An electron and two charges in a hard ellipse

Let r₁ and r₂ be the distances from z = −0.5 and z = 0.5 on the axis. An electron is kept to r₁ + r₂ < 3, with ψ = 0 on the boundary and H = −½∇² − 1/r₁ − 1/r₂, in effective atomic units. Enclose E, the lowest level that is even in y, in the continuum (y, z) plane.

Bounds are rounded outwards (lower ones down, upper ones up), as are the least and greatest ratios before they are added. Gaps come from the printed numbers.

Removing the wall and merging the charges gives E ≥ −8.

With ξ, η = (r₁ ± r₂) and ψ = f(ξ)g(η), 2r₁r₂(H − ε)ψ/ψ = α(ξ) + β(η), where
  αf = (1 − ξ²)f″ − ξf′ − (½εξ² + 2ξ)f,
  βg = (η² − 1)g″ + ηg′ + ½εη²g.
For positive f and g that vanish at the wall, min α + min β ≥ 0 proves E ≥ ε, and max α + max β ≤ 0 proves E ≤ ε, since (H − ε)ψ/ψ then has one sign (Barta). Put ξ = 1 + 2t in f and η = 1 − 2t in g, with derivatives in t from now on. When a quotient's numerator and denominator are expanded in t^j(1 − t)^(n − j), it is a weighted mean of the ratios of their coefficients.

At ε = −4:
  αf = −(t + t²)f″ − (0.5 + t)f′ + (4t + 8t²)f, and a finite α needs f″(1) = −(3/4)f′(1),
  f = (1 − t)(25 − 40t + 35t² − 15t³ + 3t⁴) = 25 − 65t + 75t² − 50t³ + 18t⁴ − 3t⁵,
  α = (32.5 − 27.5t − 12.5t² − 34.5t³ + 145t⁴ − 108t⁵ + 24t⁶)/(25 − 40t + 35t² − 15t³ + 3t⁴),
  with ratios 32.5/25 ≈ 1.3000, 167.5/110 ≈ 1.5227, 337.5/210 ≈ 1.6071, 290.5/225 ≈ 1.2911, 179/143 ≈ 1.2517, 86/51 ≈ 1.6863, 19/8 ≈ 2.3750.
  βg = −(t − t²)g″ − (0.5 − t)g′ − (2 − 8t + 8t²)g,
  g = 2 − 3t + 4t² − 2t³ + t⁴,
  β = (−2.5 + 7t − 17t² + 28t³ − 34t⁴ + 24t⁵ − 8t⁶)/(2 − 3t + 4t² − 2t³ + t⁴),
  with ratios −2.5/2 ≈ −1.2500, −8/9 ≈ −0.8889, −19.5/19 ≈ −1.0263, −20/24 ≈ −0.8333, −19.5/19 ≈ −1.0263, −8/9 ≈ −0.8889, −2.5/2 ≈ −1.2500.
Since 1.251 − 1.250 > 0, E ≥ −4.

At ε = −3.2:
  αf = −(t + t²)f″ − (0.5 + t)f′ − (0.4 − 2.4t − 6.4t²)f,
  f = (1 − t)(64 − 88t + 71t² − 29t³ + 6t⁴) = 64 − 152t + 159t² − 100t³ + 35t⁴ − 6t⁵,
  α = (50.4 − 60.2t + 35t² − 106.2t³ + 232.4t⁴ − 171.2t⁵ + 38.4t⁶)/(64 − 88t + 71t² − 29t³ + 6t⁴),
  with ratios 50.4/64 ≈ 0.788, 242.2/296 ≈ 0.818, 490/591 ≈ 0.829, 439.8/655 ≈ 0.671, 277.8/425 ≈ 0.654, 116.4/153 ≈ 0.761, 18.6/24 ≈ 0.775.
  βg = −(t − t²)g″ − (0.5 − t)g′ − (1.6 − 6.4t + 6.4t²)g,
  g = 2 − 3t + 4t² − 2t³ + t⁴,
  β = (−1.7 + 2.6t − 7.4t² + 16t³ − 24t⁴ + 19.2t⁵ − 6.4t⁶)/(2 − 3t + 4t² − 2t³ + t⁴),
  with ratios −1.7/2 ≈ −0.850, −7.6/9 ≈ −0.844, −19.9/19 ≈ −1.047, −21.6/24 ≈ −0.900, −19.9/19 ≈ −1.047, −7.6/9 ≈ −0.844, −1.7/2 ≈ −0.850.
Since 0.83 − 0.84 < 0, E ≤ −3.2.

Polynomials fitted to flatten α and β do better, and are checked exactly. Numerical solutions guide the fits and each ε. The ranges are taken at ε ≈ E, and gaps are relative to the free level's binding 2 for charge 1. Degrees 2 and 3 gave no enclosure.
degree | range of α | range of β | lower | upper | relative gap | seconds
4 | 0.45 | 0.0048 | −4.7 | −2.7 | 1.0 | 0.2
6 | 0.0028 | 5.7e-5 | −3.4151 | −3.4079 | 0.0036 | 0.1
8 | 2.9e-4 | 3.8e-7 | −3.41189 | −3.41117 | 3.6e-4 | 0.2
11 | 1.8e-6 | 1.6e-9 | −3.4115392 | −3.4115346 | 2.3e-6 | 0.1
15 | 1.5e-9 | 1.2e-14 | −3.4115369139 | −3.4115369100 | 2.0e-9 | 0.2
α and β approach the separation constants 0.9421 and −0.9421 (uncertified).

Varying the wall's ξ:
wall's ξ | lower | upper
2.4 | −3.0304 | −3.0303
3 | −3.4116 | −3.4115
3.8 | −3.5217 | −3.5216
4.6 | −3.5402 | −3.5401